Spin conditions in density-matrix bounds: MgSi⁺, (3e, 6o)

The bond length is set to 2.73 Å. H is the Coulomb Hamiltonian of 3 electrons in the 6 natural orbitals of a CASSCF/cc-pVDZ solution, averaged equally over ²B₁ and ⁴A₂, with 11 inner orbitals (7 a₁, 2 b₁, 2 b₂) kept full. This finite model is defined by its integrals in double precision, and its lower bounds say nothing about the continuum.

Orbitals (C2v labels; main atomic weights):
1 (a₁): σ; Mg 3s 52%, Si 3p 37%
2 (b₁), 3 (b₂): Si 3pπ
4 (a₁): σ*; Si 3p 56%, Mg 3s 37%
5 (b₁), 6 (b₂): Mg 3pπ

The determinant Φ with occupations |210000⟩ and unpaired spins up lies at −488.2293 hartree. E is H's lowest doublet eigenvalue, in millihartree (mEh) from there, and −E will be called the correlation energy. How much does each way of imposing the spin tighten the lower bound, and can the bounds order the doublet and the quartet of this H?

Energy bounds are rounded outwards (lower ones down, upper ones up). The gaps and percentages that follow come from the printed numbers, and are rounded up where marked ≤.

⟨H⟩ is linear in the one- and two-electron density matrices (the moments), so its minimum under conditions that every state obeys is a lower bound, here certified in interval arithmetic. The minimizing moments are called the optimum. With annihilators a, occupations n = a†a and their total N, ⟨B†B⟩ ≥ 0 for any linear combination B of monomials aa (D), a†a† (Q) or a†a (G). For aaa (T1) or a†aa (T2), the three-electron terms cancel in ⟨B†B + BB†⟩ ≥ 0. T2′ is ⟨B†B + CC†⟩ ≥ 0, where C is of type a†aa and B adds single annihilators to it.

Full CI (18 ²B₁ functions) gives a state Ψ with the leading weights |210000⟩ 0.908, |010200⟩ 0.052, |110100⟩ 0.017, |100110⟩ 0.0078, |010020⟩ 0.0043, |010002⟩ 0.0037 and occupations 1.845, 0.989, 0.007, 0.132, 0.019, 0.008. Another doublet lies only about 0.74 mEh higher, so an optimum may resemble a mixture of states more than Ψ. Ψ proves E ≤ −36.007 and is numerically exact, so a lower bound's gap to that is its own slack. The lowest quartet (⁴A₂, led by |111000⟩ 0.965, |010101⟩ 0.011) is at most 3.309.

With only ⟨X(N − 3)⟩ = 0, for X = 1 or a†a, every spin is admitted. ⟨X(S_z − 1/2)⟩ = 0 admits every S ≥ 1/2. ⟨S²⟩ = 3/4 can also be put on spin-averaged moments. One can also fix ⟨S²⟩ together with any S_z of the doublet. In the top component, S_z = 1/2, which is Ψ's and has 2 ↑ and 1 ↓ electrons, ⟨S₋S₊⟩ = 3/4 − 1/2×3/2 = 0, so ⟨XS₊⟩ = 0 as well.

Lower bounds on E, with gaps over the correlation energy:
imposed | moments | DQG | DQG+T1 | DQG+T1+T2′ | seconds | ⟨S²⟩ at DQG
no spin | 120 | −39.96 (11%) | −39.52 (9.8%) | −36.496 (1.4%) | 0.04/0.06/0.2 | 0.75
S², averaged | 120 | −39.96 (11%) | −39.38 (9.4%) | −36.347 (0.94%) | 0.04/0.06/0.3 | 0.75
S_z = 1/2 alone | 276 | −37.057 (2.9%) | −36.863 (2.4%) | −36.008 (≤ 0.0028%) | 0.08/0.2/1.2 | 0.78
S², S_z = 1/2, S₊ | 276 | −36.823 (2.3%) | −36.716 (2.0%) | −36.008 (≤ 0.0028%) | 0.09/0.2/1 | 0.75

The top component closes 79% of the averaged DQG gap.

With S_z = 1/2 alone, the DQG optimum breaks ⟨XS₊⟩ = 0 for X = a†₂↓a₂↑.
term of XS₊ | Ψ | that optimum
a†₁↑a†₂↓a₂↑a₁↓ | −0.008 | −0.004
n₂↓ − n₂↑n₂↓ | 0.007 | 0.009
a†₂↓a†₃↑a₃↓a₂↑ | 0.000 | 0.005
a†₂↓a†₄↑a₄↓a₂↑ | 0.001 | 0.002
a†₂↓a†₅↑a₅↓a₂↑ | 0.000 | 0.000
a†₂↓a†₆↑a₆↓a₂↑ | 0.000 | 0.000
sum | 0.000 | 0.012

Even in the top component, the DQG optimum violates T1, for example on orbitals 1 [σ], 3 [Si 3pπ], 4 [σ*] and 5, 6 [Mg 3pπ]. Take B₁ = a₆↓a₆↑a₄↑, B₂ = a₅↓a₅↑a₄↑, B₃ = a₄↑a₃↓a₃↑ and B₄ = a₄↑a₁↓a₁↑ (braces are anticommutators).
rounded mean of | Ψ | DQG
{B₁†, B₁} = n₄↑n₆↑n₆↓ + (1−n₄↑)(1−n₆↑)(1−n₆↓) = 1 − n₄↑ − n₆↑ − n₆↓ + n₄↑n₆↑ + n₄↑n₆↓ + n₆↑n₆↓ | 0.9226 | 0.9205
{B₂†, B₂} = n₄↑n₅↑n₅↓ + (1−n₄↑)(1−n₅↑)(1−n₅↓) | 0.9157 | 0.9173
{B₃†, B₃} = n₃↑n₃↓n₄↑ + (1−n₃↑)(1−n₃↓)(1−n₄↑) | 0.9234 | 0.7344
{B₄†, B₄} = n₁↑n₁↓n₄↑ + (1−n₁↑)(1−n₁↓)(1−n₄↑) | 0.0117 | 0.0099
{B₁†, B₂} = [n₄↑ + (1−n₄↑)]a†₆↑a†₆↓a₅↓a₅↑ = a†₆↑a†₆↓a₅↓a₅↑ | 0.0040 | 0.0044
{B₁†, B₃} = [n₄↑ + (1−n₄↑)]a†₆↑a†₆↓a₃↓a₃↑ = a†₆↑a†₆↓a₃↓a₃↑ | 0.0033 | 0.0032
{B₁†, B₄} = [n₄↑ + (1−n₄↑)]a†₆↑a†₆↓a₁↓a₁↑ = a†₆↑a†₆↓a₁↓a₁↑ | −0.0585 | −0.0630
{B₂†, B₃} = [n₄↑ + (1−n₄↑)]a†₅↑a†₅↓a₃↓a₃↑ = a†₅↑a†₅↓a₃↓a₃↑ | 0.0036 | 0.0038
{B₂†, B₄} = [n₄↑ + (1−n₄↑)]a†₅↑a†₅↓a₁↓a₁↑ = a†₅↑a†₅↓a₁↓a₁↑ | −0.0627 | −0.0645
{B₃†, B₄} = [n₄↑ + (1−n₄↑)]a†₃↑a†₃↓a₁↓a₁↑ = a†₃↑a†₃↓a₁↓a₁↑ | −0.0516 | −0.0510
For B = B₁ + B₂ + B₃ + 12B₄, the last column gives ⟨B†B + BB†⟩ = 0.9205 + 0.9173 + 0.7344 + 144×0.0099 + 2×0.0044 + 2×0.0032 − 24×0.0630 + 2×0.0038 − 24×0.0645 − 24×0.0510 = −0.2634, against 0.3211 in Ψ. Alone, this 4×4 block gives E ≥ −36.779, closing 5.4% of the gap.

There too, the DQG optimum violates T2, for example on orbitals 2 [Si 3pπ] and 5 [Mg 3pπ]. For B = a†₅↓a₅↑a₂↑, {B†, B} = n₂↑n₅↑(1−n₅↓) + (1−n₂↑)(1−n₅↑)n₅↓ = n₅↓ + n₂↑n₅↑ − n₂↑n₅↓ − n₅↑n₅↓ has the mean 0.001 in Ψ, but −0.002 in that optimum. Alone, this inequality gives E ≥ −36.797, closing 3.2% of the gap.

With averaged moments, the DQG optimum violates T1, for example on orbitals 1 [σ], 2, 3 [Si 3pπ] and 4 [σ*]. Take B₁ = a₄↑a₃↓a₃↑, B₂ = a₄↑a₂↓a₂↑ and B₃ = a₄↑a₁↓a₁↑.
rounded mean of | averaged Ψ | DQG
{B₁†, B₁} = n₃↑n₃↓n₄↑ + (1−n₃↑)(1−n₃↓)(1−n₄↑) = 1 − n₃↑ − n₃↓ − n₄↑ + n₃↑n₃↓ + n₃↑n₄↑ + n₃↓n₄↑ | 0.9307 | 0.6106
{B₂†, B₂} = n₂↑n₂↓n₄↑ + (1−n₂↑)(1−n₂↓)(1−n₄↑) | 0.0057 | 0.3343
{B₃†, B₃} = n₁↑n₁↓n₄↑ + (1−n₁↑)(1−n₁↓)(1−n₄↑) | 0.0117 | 0.0186
{B₁†, B₂} = [n₄↑ + (1−n₄↑)]a†₃↑a†₃↓a₂↓a₂↑ = a†₃↑a†₃↓a₂↓a₂↑ | 0.0000 | 0.0055
{B₁†, B₃} = [n₄↑ + (1−n₄↑)]a†₃↑a†₃↓a₁↓a₁↑ = a†₃↑a†₃↓a₁↓a₁↑ | −0.0516 | −0.0793
{B₂†, B₃} = [n₄↑ + (1−n₄↑)]a†₂↑a†₂↓a₁↓a₁↑ = a†₂↑a†₂↓a₁↓a₁↑ | −0.0002 | −0.0634
For B = B₁ + B₂ + 6B₃, the last column gives ⟨B†B + BB†⟩ = 0.6106 + 0.3343 + 36×0.0186 + 2×0.0055 − 12×0.0793 − 12×0.0634 = −0.0869, against 0.7360 in the averaged Ψ.

The quartet is bounded with averaged moments and ⟨S²⟩ = 15/4. With the top component's bounds and the two trial energies, that encloses its height above the doublet.
conditions | quartet ≥ | at least | at most
DQG | 3.138 | 3.138 − (−36.007) = 39.145 | 3.309 − (−36.823) = 40.132
DQG+T1 | 3.138 | 3.138 − (−36.007) = 39.145 | 3.309 − (−36.716) = 40.025
DQG+T1+T2′ | 3.286 | 3.286 − (−36.007) = 39.293 | 3.309 − (−36.008) = 39.317
DQG proves that the doublet is the lower of the two in these orbitals, and the last rung pins the splitting to a width of 0.024, or 0.061% of the trial energies' difference.